Order of two Bloch levels at R in a tetragonal lattice with space group P4₂/mnm

A particle in the infinite continuum has H = −∇² + V, with

V = C₁ − 1.5 C₂
C₁ = cos x cos z + cos y cos z
C₂ = sin x sin y cos z

The coordinates are the phases bᵢ·r of the cell's reciprocal basis, so ∇² = ∂x² + ∂y² + 0.25∂z², with energies in units of ħ²b₁²/2m. Reciprocal vectors G = (h, j, l) have integer entries, and |G|² = h² + j² + 0.25l².

At Bloch vector k = (1/2, 0, 1/2), sector A is even under (x, y, z) → (−x + π, y + π, −z + π), and odd under (x + π, −y + π, z + π). Sector B is even under (−x, −y, −z), and odd under (x + π, −y + π, z + π). Bound their lowest levels, E_A and E_B, and Δ = E_B − E_A.

Bounds are rounded outwards (lower ones down, upper ones up). Percentages, and bounds on Δ for this V, come from the printed numbers.

Term by term V ≥ −(1×2 + 1.5×1) = −3.5, and subdividing the cell proves V ≥ v = −2.17.

Sector A has symmetrized waves of kinetic energy 0.3125, 0.8125, 1.3125, …, of which 15 are needed.

function | kinetic energy t | mean square
f₁ = sin(x/2 + z/2) | 0.3125 | 1/2
f₂ = sin(x/2 − 3z/2) | 0.8125 | 1/2
f₃ = cos(x/2 + z/2) sin y | 1.3125 | 1/4
f₄ = sin(x/2 − z/2) cos y | 1.3125 | 1/4
f₅ = sin(x/2 + 3z/2) cos y | 1.8125 | 1/4
f₆ = cos(x/2 − 3z/2) sin y | 1.8125 | 1/4
f₇ = sin(x/2 + 5z/2) | 1.8125 | 1/2
f₈ = sin(3x/2 − z/2) | 2.3125 | 1/2
f₉ = sin(3x/2 + 3z/2) | 2.8125 | 1/2
f₁₀ = cos(x/2 + 5z/2) sin y | 2.8125 | 1/4
f₁₁ = sin(x/2 − 5z/2) cos y | 2.8125 | 1/4
f₁₂ = cos(3x/2 − z/2) sin y | 3.3125 | 1/4
f₁₃ = cos(3x/2 + 3z/2) sin y | 3.8125 | 1/4
f₁₄ = sin(3x/2 − 5z/2) | 3.8125 | 1/2
f₁₅ = cos(3x/2 − 5z/2) sin y | 4.8125 | 1/4

C₁f₁ = −(1/4) f₁ − (1/4) f₂ + (1/2) f₄ + (1/2) f₅ + (1/4) f₈ + (1/4) f₉
C₂f₁ = (1/4) f₃ + (1/4) f₆ − (1/4) f₁₂ − (1/4) f₁₃
Vf₁ = −0.25 f₁ − 0.25 f₂ − 0.375 f₃ + 0.5 f₄ + 0.5 f₅ − 0.375 f₆ + 0.25 f₈ + 0.25 f₉ + 0.375 f₁₂ + 0.375 f₁₃
C₁f₂ = −(1/4) f₁ + (1/2) f₄ − (1/4) f₇ + (1/4) f₈ + (1/2) f₁₁ + (1/4) f₁₄
C₂f₂ = (1/4) f₃ + (1/4) f₁₀ − (1/4) f₁₂ − (1/4) f₁₅
Vf₂ = −0.25 f₁ − 0.375 f₃ + 0.5 f₄ − 0.25 f₇ + 0.25 f₈ − 0.375 f₁₀ + 0.5 f₁₁ + 0.375 f₁₂ + 0.25 f₁₄ + 0.375 f₁₅

So f₁ has energy θ = 0.3125 − 0.25 = 0.0625, and squared couplings (after normalization) w₂ = 0.25² = 0.0625, w₃ = 0.375²/2 = 0.0703125, w₄ = 0.5²/2 = 0.125, w₅ = 0.5²/2 = 0.125, w₆ = 0.375²/2 = 0.0703125, w₈ = 0.25² = 0.0625, w₉ = 0.25² = 0.0625, w₁₂ = 0.375²/2 = 0.0703125 and w₁₃ = 0.375²/2 = 0.0703125. Orthogonal to f₁ and f₂, H ≥ t + v ≥ 1.3125 − 2.17 = −0.8575. So E = −1.27 is a lower bound if the Schur complement of H − E on f₁ and f₂ is nonnegative. Each other function lowers that by at most the product of its couplings over t + v − E, which leaves 1/2 × [[a, b], [b, c]], with
a = 1.3325 − 0.1953125/0.4125 − 0.1953125/0.9125 − 0.0625/1.4125 − 0.0625/1.9125 − 0.0703125/2.4125 − 0.0703125/2.9125 ≥ 0.514
c = 2.0825 − 0.1953125/0.4125 − 0.0625/0.9125 − 0.0625/1.4125 − 0.1953125/1.9125 − 0.0703125/2.4125 − 0.0625/2.9125 − 0.0703125/3.9125 ≥ 1.325
|b| = |−0.25 − 0.1953125/0.4125 − 0.0625/1.4125 − 0.0703125/2.4125| ≤ 0.797
As a > 0 and ac ≥ b², E_A ≥ −1.27. From above, f₁ + u f₂ has energy (0.0625 − 0.5 u + 0.8125 u²)/(1 + u²), and u = 0.3 gives E_A ≤ −0.01.

Sector B starts at t = 0.3125, 0.8125, 1.3125, …, of which 15 are needed.

function | t | mean square
g₁ = cos(x/2 + z/2) | 0.3125 | 1/2
g₂ = cos(x/2 − 3z/2) | 0.8125 | 1/2
g₃ = sin(x/2 + z/2) sin y | 1.3125 | 1/4
g₄ = cos(x/2 − z/2) cos y | 1.3125 | 1/4
g₅ = cos(x/2 + 3z/2) cos y | 1.8125 | 1/4
g₆ = sin(x/2 − 3z/2) sin y | 1.8125 | 1/4
g₇ = cos(x/2 + 5z/2) | 1.8125 | 1/2
g₈ = cos(3x/2 − z/2) | 2.3125 | 1/2
g₉ = cos(3x/2 + 3z/2) | 2.8125 | 1/2
g₁₀ = sin(x/2 + 5z/2) sin y | 2.8125 | 1/4
g₁₁ = cos(x/2 − 5z/2) cos y | 2.8125 | 1/4
g₁₂ = sin(3x/2 − z/2) sin y | 3.3125 | 1/4
g₁₃ = sin(3x/2 + 3z/2) sin y | 3.8125 | 1/4
g₁₄ = cos(3x/2 − 5z/2) | 3.8125 | 1/2
g₁₅ = sin(3x/2 − 5z/2) sin y | 4.8125 | 1/4

C₁g₁ = (1/4) g₁ + (1/4) g₂ + (1/2) g₄ + (1/2) g₅ + (1/4) g₈ + (1/4) g₉
C₂g₁ = (1/4) g₃ + (1/4) g₆ + (1/4) g₁₂ + (1/4) g₁₃
Vg₁ = 0.25 g₁ + 0.25 g₂ − 0.375 g₃ + 0.5 g₄ + 0.5 g₅ − 0.375 g₆ + 0.25 g₈ + 0.25 g₉ − 0.375 g₁₂ − 0.375 g₁₃
C₁g₂ = (1/4) g₁ + (1/2) g₄ + (1/4) g₇ + (1/4) g₈ + (1/2) g₁₁ + (1/4) g₁₄
C₂g₂ = (1/4) g₃ + (1/4) g₁₀ + (1/4) g₁₂ + (1/4) g₁₅
Vg₂ = 0.25 g₁ − 0.375 g₃ + 0.5 g₄ + 0.25 g₇ + 0.25 g₈ − 0.375 g₁₀ + 0.5 g₁₁ − 0.375 g₁₂ + 0.25 g₁₄ − 0.375 g₁₅

Here θ = 0.3125 + 0.25 = 0.5625, and w₂ = 0.25² = 0.0625, w₃ = 0.375²/2 = 0.0703125, w₄ = 0.5²/2 = 0.125, w₅ = 0.5²/2 = 0.125, w₆ = 0.375²/2 = 0.0703125, w₈ = 0.25² = 0.0625, w₉ = 0.25² = 0.0625, w₁₂ = 0.375²/2 = 0.0703125 and w₁₃ = 0.375²/2 = 0.0703125. Keeping g₁ and g₂, with E = −1.11 below 1.3125 − 2.17:
a = 1.6725 − 0.1953125/0.2525 − 0.1953125/0.7525 − 0.0625/1.2525 − 0.0625/1.7525 − 0.0703125/2.2525 − 0.0703125/2.7525 ≥ 0.497
c = 1.9225 − 0.1953125/0.2525 − 0.0625/0.7525 − 0.0625/1.2525 − 0.1953125/1.7525 − 0.0703125/2.2525 − 0.0625/2.7525 − 0.0703125/3.7525 ≥ 0.831
|b| = |0.25 − 0.1953125/0.2525 − 0.0625/1.2525 − 0.0703125/2.2525| ≤ 0.605
As a > 0 and ac ≥ b², E_B ≥ −1.11. From above, g₁ + u g₂ has energy (0.5625 + 0.5 u + 0.8125 u²)/(1 + u²), and u = −0.62 gives E_B ≤ 0.41.

So far −1.1 ≤ Δ ≤ 1.68, which leaves the order open. Now let P project on a sector's n functions of least kinetic energy, listed above or not. Ritz's upper bound ignores the rest. Schur's lower bound keeps the couplings to them, but lowers V to −2.17 among them. Aronszajn's lowers W = V + 2.17 ≥ 0 to WP(PWP)⁻¹PW, and also bounds the second level, which Temple's inequality needs.

sector | n | Ritz (upper) | Schur | Aronszajn | Temple | (upper − best lower)/splitting | time
A | 1 | 0.07 | −1.44 | −1.38 | no bound | 268% | 4 ms
A | 4 | −0.23 | −0.86 | −0.73 | no bound | 92% | 4 ms
A | 11 | −0.37 | −0.57 | −0.53 | −0.78 | 30% | 5 ms
A | 25 | −0.459 | −0.474 | −0.472 | −0.523 | 2.4% | 7 ms
A | 56 | −0.46855 | −0.46923 | −0.46919 | −0.47417 | 0.12% | 13 ms
A | 129 | −0.469086 | −0.469098 | −0.469098 | −0.469236 | 0.0022% | 38 ms
B | 1 | 0.57 | −1.41 | −1.37 | no bound | 359% | 5 ms
B | 4 | 0.36 | −0.64 | −0.51 | no bound | 161% | 4 ms
B | 11 | 0.128 | 0.010 | 0.033 | −1.682 | 18% | 4 ms
B | 25 | 0.082 | 0.067 | 0.068 | −0.199 | 2.6% | 7 ms
B | 56 | 0.07249 | 0.07184 | 0.07187 | 0.04915 | 0.11% | 13 ms
B | 129 | 0.0719670 | 0.0719598 | 0.0719600 | 0.0715074 | 0.0013% | 37 ms

Hence 0.5410460 ≤ Δ ≤ 0.5410650, and A is lower. Among all the levels at this k (uncertified), E_A is shared by bands 1 and 2 and E_B is shared by bands 3 and 4.

First-order perturbation theory gives Δ = 0.5. Second order gives 0.0625 − 0.0625/0.5 − 0.1953125/1 − 0.1953125/1.5 − 0.0625/2 − 0.0625/2.5 − 0.0703125/3 − 0.0703125/3.5 ≈ −0.488 for A, which is provably too low, by about 3.5% of |Δ|. For B it gives 0.5625 − 0.0625/0.5 − 0.1953125/1 − 0.1953125/1.5 − 0.0625/2 − 0.0625/2.5 − 0.0703125/3 − 0.0703125/3.5 ≈ 0.012, which is provably too low, by about 11% of |Δ|.

With λV in place of V, second order predicts Δ ≈ 0.5 λ.

λ | predicted | certified Δ
−1 | −0.500 | [−0.542, −0.541]
0.25 | 0.125 | [0.128, 0.129]
0.5 | 0.250 | [0.270, 0.271]
1 | 0.500 | [0.541, 0.542]
2 | 1.00 | [0.750, 0.751]
4 | 2.00 | [0.865, 0.866]